The order of the low levels of CH₂⁶⁺ (line, R = 0.6 bohr)

Two electrons move in the continuum around fixed nuclei: H(1), C and H(2) lie on a line in that order, with spacing R, where R = 0.6. In atomic units Ĥ = h₁ + h₂ + 1/r₁₂, with h = −∇²/2 − 1/r_H(1) − 6/r_C − 1/r_H(2). Energies omit the nuclear repulsion, 2·6/0.6 + 1/1.2 ≈ 20.833. The point group is D∞h, of whose rotations about the z axis only multiples of 45° are used to sort the states. Levels are numbered 1¹Σg⁺, 2¹Σg⁺, … in each sector. How much of their order can be proved?

Bounds are rounded outwards (lower ones down, upper ones up). Gaps come from the printed numbers.

The states of h below −1.7 are counted by the eigenvalues above 1 of its Birman–Schwinger kernel. Expanding that in 1950 Sturmians, with a bound on the rest, shows that eigenvalue number 31 is at most 0.883, so there are only 30: 6×σg + 4×σu + 4×πu + 2×πg + 2×δg + δu + φu. Gaussian orbitals |i⟩ approximate those, and 2×πu + 3×σg + 2×σu + πg + δg more allow for correlation. Bounds on their residuals prove h ≥ Σ eᵢ|i⟩⟨i| − 1.7(1 − P), where P projects on all 43. These are the main ones used below, with their radius about the centre of charge, their mean inverse distance from each kind of centre (which shows where they sit) and their e:

orbital | √⟨r²⟩ | ⟨1/r_H(1)⟩ | ⟨1/r_C⟩ | e
1σg | 0.288 | 1.67 | 6.01 | −21.332
1σu | 0.747 | 1.84 | 1.75 | −7.895
2σg | 0.937 | 1.32 | 1.78 | −6.889
1πu | 0.797 | 1.21 | 1.68 | −6.843
3σg | 1.3 | 1.09 | 0.95 | −3.827
1πg | 1.4 | 0.88 | 0.87 | −3.556
2σu | 1.7 | 0.80 | 0.82 | −3.460
1δg | 1.5 | 0.74 | 0.83 | −3.370
2πu | 1.8 | 0.66 | 0.80 | −3.233
4σg | 2.0 | 0.66 | 0.82 | −3.200

Without repulsion a configuration has its bare energy, the sum of its e. A state with an electron outside P is only known to lie above −21.332 − 1.7 = −23.032, a ceiling on every bound from these orbitals. Bazley's projection restores part of the repulsion: by Cauchy–Schwarz, 1/r₁₂ is at least the operator that is (Q r₁₂ Q)⁻¹ on a set Q of configurations and 0 elsewhere, so that replacement lowers every level. Here Q holds all 1849 products, and the true Ĥ in the same space gives upper bounds (38 s). Each gap is relative to the level's distance below the one-electron ion at −21.331.

level | leading configuration (uncertified) | its bare energy | lower | upper | gap
1¹Σg⁺ | (1σg)² 99% | −21.332 − 21.332 = −42.664 | −39.313 | −39.051 | 1.5%
1³Σu⁺ | 1σg 1σu 99% | −21.332 − 7.895 = −29.227 | −27.753 | −27.730 | 0.36%
1¹Σu⁺ | 1σg 1σu 98% | −21.332 − 7.895 = −29.227 | −27.562 | −27.494 | 1.1%
1³Σg⁺ | 1σg 2σg 99% | −21.332 − 6.889 = −28.221 | −27.000 | −26.988 | 0.21%
1³Πu | 1σg 1πu 98% | −21.332 − 6.843 = −28.175 | −26.759 | −26.742 | 0.31%
2¹Σg⁺ | 1σg 2σg 97% | −21.332 − 6.889 = −28.221 | −26.755 | −26.685 | 1.3%
1¹Πu | 1σg 1πu 97% | −21.332 − 6.843 = −28.175 | −26.601 | −26.551 | 0.96%
2³Σg⁺ | 1σg 3σg 97% | −21.332 − 3.827 = −25.159 | −24.286 | −24.264 | 0.75%
3¹Σg⁺ | 1σg 3σg 97% | −21.332 − 3.827 = −25.159 | −24.281 | −24.255 | 0.89%
1³Πg | 1σg 1πg 97% | −21.332 − 3.556 = −24.888 | −24.084 | −24.062 | 0.81%
1¹Πg | 1σg 1πg 97% | −21.332 − 3.556 = −24.888 | −24.081 | −24.057 | 0.88%
2³Σu⁺ | 1σg 2σu 96% | −21.332 − 3.460 = −24.792 | −24.074 | −24.053 | 0.77%
2¹Σu⁺ | 1σg 2σu 94% | −21.332 − 3.460 = −24.792 | −24.030 | −23.990 | 1.5%
1³Δg | 1σg 1δg 97% | −21.332 − 3.370 = −24.702 | −23.940 | −23.918 | 0.85%
1¹Δg | 1σg 1δg 97% | −21.332 − 3.370 = −24.702 | −23.938 | −23.914 | 0.93%
3³Σg⁺ | 1σg 4σg 96% | −21.332 − 3.200 = −24.532 | −23.895 | −23.881 | 0.55%
2³Πu | 1σg 2πu 95% | −21.332 − 3.233 = −24.565 | −23.864 | −23.849 | 0.60%
4¹Σg⁺ | 1σg 4σg 92% | −21.332 − 3.200 = −24.532 | −23.833 | −23.797 | 1.5%
2¹Πu | 1σg 2πu 92% | −21.332 − 3.233 = −24.565 | −23.819 | −23.789 | 1.2%

The same calculation puts every other level at −23.032 or above, so exactly 6·1 + 4·2 + 5·3 + 4·6 = 53 states lie lower, counting each level's spin and spatial degeneracy. The proved order is 1¹Σg⁺ < 1³Σu⁺ < 1¹Σu⁺ < 1³Σg⁺ < {1³Πu, 2¹Σg⁺} < 1¹Πu < {2³Σg⁺, 3¹Σg⁺} < {1³Πg, 1¹Πg, 2³Σu⁺} < 2¹Σu⁺ < {1³Δg, 1¹Δg} < 3³Σg⁺ < 2³Πu < {4¹Σg⁺, 2¹Πu}, with overlapping enclosures in braces. Repulsion puts 3³Σg⁺ below 2¹Πu, although 1σg 4σg starts 0.033 above 1σg 2πu.

Separate Temple–Lehmann bounds with correlated Gaussians narrow 1¹Σg⁺ to [−39.0611998, −39.0611859], 1³Σu⁺ to [−27.734501, −27.734276], 1¹Σu⁺ to [−27.502062, −27.501823] and 2¹Σg⁺ to [−26.69214, −26.69198]. That sharpens the order to 1¹Σg⁺ < 1³Σu⁺ < 1¹Σu⁺ < 1³Σg⁺ < 1³Πu < 2¹Σg⁺ < 1¹Πu < {2³Σg⁺, 3¹Σg⁺} < {1³Πg, 1¹Πg, 2³Σu⁺} < 2¹Σu⁺ < {1³Δg, 1¹Δg} < 3³Σg⁺ < 2³Πu < {4¹Σg⁺, 2¹Πu}.

Where one configuration makes up at least half of both a triplet and a singlet of the same symmetry, the best of these enclosures test Hund's rule. The means are those of the pure configuration in each spin:

configuration | levels | ⟨r₁₂⟩ | ⟨1/r₁₂⟩ | singlet − triplet | lower level
1σg 1σu | 1³Σu⁺, 1¹Σu⁺ | 0.770, 0.707 | 1.54, 1.84 | [0.232214, 0.232678] | triplet
1σg 2σg | 1³Σg⁺, 2¹Σg⁺ | 0.919, 0.899 | 1.27, 1.63 | [0.29586, 0.30802] | triplet
1σg 1πu | 1³Πu, 1¹Πu | 0.805, 0.751 | 1.49, 1.75 | [0.141, 0.208] | triplet
1σg 3σg | 2³Σg⁺, 3¹Σg⁺ | 1.26, 1.26 | 0.938, 0.952 | [−0.017, 0.031] | undecided
1σg 1πg | 1³Πg, 1¹Πg | 1.35, 1.35 | 0.866, 0.875 | [−0.019, 0.027] | undecided
1σg 2σu | 2³Σu⁺, 2¹Σu⁺ | 1.66, 1.65 | 0.764, 0.840 | [0.023, 0.084] | triplet
1σg 1δg | 1³Δg, 1¹Δg | 1.42, 1.42 | 0.823, 0.829 | [−0.020, 0.026] | undecided
1σg 4σg | 3³Σg⁺, 4¹Σg⁺ | 1.88, 1.88 | 0.671, 0.765 | [0.048, 0.098] | triplet
1σg 2πu | 2³Πu, 2¹Πu | 1.74, 1.73 | 0.745, 0.821 | [0.030, 0.075] | triplet